A strict-correlation bound on the ground state of five electrons hopping on 12 sites of a triangular lattice

A finite lattice model has five spin-polarized electrons, at most one per site. Along two unit vectors at 60°, the sites are A (1,0), B (2,0), C (1,1), D (2,1), E (3,1), F (0,2), G (1,2), H (2,2), J (3,2), K (1,3), L (3,3), M (1,4):

  A B
   C D E
  F G H J
     K   L
      M

The Coulomb pair energy 100/r is rounded to w = 100, 58, 50, 38, 33, 29, 28, 25, 23 at squared distances r² = 1, 3, 4, 7, 9, 12, 13, 16, 19. A neutralizing background, −(5/12)Σ_j w_ij, gives the rounded site energies v = A −230, B −270, C −316, D −337, E −283, F −255, G −335, H −338, J −273, K −290, L −208, M −215. With n_i counting the particles on site i, the Hamiltonian is Ĥ = T + Σ v_i n_i + W, where W is the total repulsion and T hops with amplitude −t = −5 along the bonds AB, AC, BC, BD, CD, CF, CG, DE, DG, DH, EH, EJ, FG, GH, GK, HJ, HK, JL, KM. E₀ is its lowest eigenvalue.

Bounds are rounded outwards (lower ones down, upper ones up). Gaps come from the printed numbers.

The pair energies are
    B   C   D   E   F   G   H   J   K   L   M
A 100 100  58  38  58  50  38  29  33  23  25
B     100 100  58  50  58  50  38  38  28  28
C         100  50 100 100  58  38  50  29  33
D             100  58 100 100  58  58  38  38
E                  38  58 100 100  50  50  38
F                     100  50  33  58  28  38
G                         100  50 100  38  50
H                             100 100  58  58
J                                  58 100  50
K                                      50 100
L                                          58

Upper bounds. Without hopping, the best configuration (list of occupied sites) is ADFJK, with repulsion 58 + 58 + 29 + 33 + 58 + 58 + 58 + 33 + 58 + 58 = 501 and site energy −1385, so E₀ ≤ −884. A trial vector from diagonalizing 792 states gives E₀ ≤ −898.90, with ⟨n⟩ = A 0.77, B 0.18, C 0.11, D 0.93, E 0.05, F 0.69, G 0.26, H 0.05, J 0.93, K 0.76, L 0.04, M 0.22 (rounding makes them total 4.99). Gaps are relative to the 14.90 that hopping gains.

Lower bounds. For any potential u, Ĥ = (T + Σ (v_i + u_i) n_i) + (W − Σ u_i n_i). The first part describes free fermions, and is at least the sum of its lowest filled levels, which are rounded down here. The second is classical, and is at least its minimum over the 792 configurations.
1. Take u = 0. The filled levels sum to −349.29 − 334.21 − 331.75 − 314.89 − 289.42 = −1619.56. The classical minimum is 394, at AEFLM. So E₀ ≥ −1225.56 (gap 2192%).
2. Take u = −v, which leaves bare hopping. The filled levels sum to −19.46 − 11.29 − 7.44 − 3.65 − 3.10 = −44.94. The classical minimum is 501 − 1385 = −884, at ADFJK. So E₀ ≥ −928.94 (gap 202%).
3. Take the mean field of the trial occupations, Σ_{j≠i} w_ij ⟨n_j⟩, rounded and shifted: u = (6, 115, 178, 66, 134, 41, 173, 195, 0, 51, 48, 40). The filled levels sum to −273.74 − 272.00 − 239.99 − 224.70 − 214.84 = −1225.27. The classical minimum is 619 − 709 = −90, at BCGHL. So E₀ ≥ −1315.27 (gap 2794%).
4. Maximize over u, which is Kohn–Sham theory with the strictly correlated functional, and round: u = (18, 62, 114, 124, 81, 53, 133, 139, 60, 80, 0, 7). The filled levels sum to −225.94 − 219.11 − 216.15 − 213.50 − 208.47 = −1083.17. The classical minimum is 501 − 335 = 166, at ADFJK (tied with ADGJM, BCEKL, BCHKL and BEFHM). So E₀ ≥ −917.17 (gap 123%).

Before u is rounded, mixtures of the free ground states and of the classical minima share one density, A 0.68, B 0.32, C 0.28, D 0.68, E 0.20, F 0.36, G 0.36, H 0.17, J 0.68, K 0.60, L 0.28, M 0.40 (uncertified; rounding makes them total 5.01). The determinant of the filled levels is itself a trial state, with energy at most −878.3, which is worse than not hopping at all. The gap of 18.27 has two sources: the trial vector lies 8.94 above step 4's sum of levels and 9.33 above its classical minimum. Eight of the vector's likeliest configurations are
configuration | repulsion W | Σu | W − Σu above its minimum | probability
ADFJK | 501 | 335 | 0 | 0.399
ADGJM | 508 | 342 | 0 | 0.106
BDFJK | 549 | 379 | 4 | 0.103
ADGJK | 594 | 415 | 13 | 0.081
ADFJM | 445 | 262 | 17 | 0.043
ACDJK | 582 | 396 | 20 | 0.032
CDFJK | 611 | 431 | 14 | 0.025
ADFKL | 462 | 275 | 21 | 0.015

Changing the hopping, with u optimized anew and each gap relative to that hopping's gain:
t | E₀ ≥, with u = 0 | E₀ ≥, best u | E₀ ≤ | gap
2 | −1222.6 | −893.79 | −886.45 | 300%
5 | −1225.6 | −917.17 | −898.90 | 123%
20 | −1279.0 | −1047.86 | −1016.54 | 24%
50 | −1490.3 | −1315.98 | −1281.24 | 8.7%
200 | −2798.3 | −2662.55 | −2625.49 | 2.1%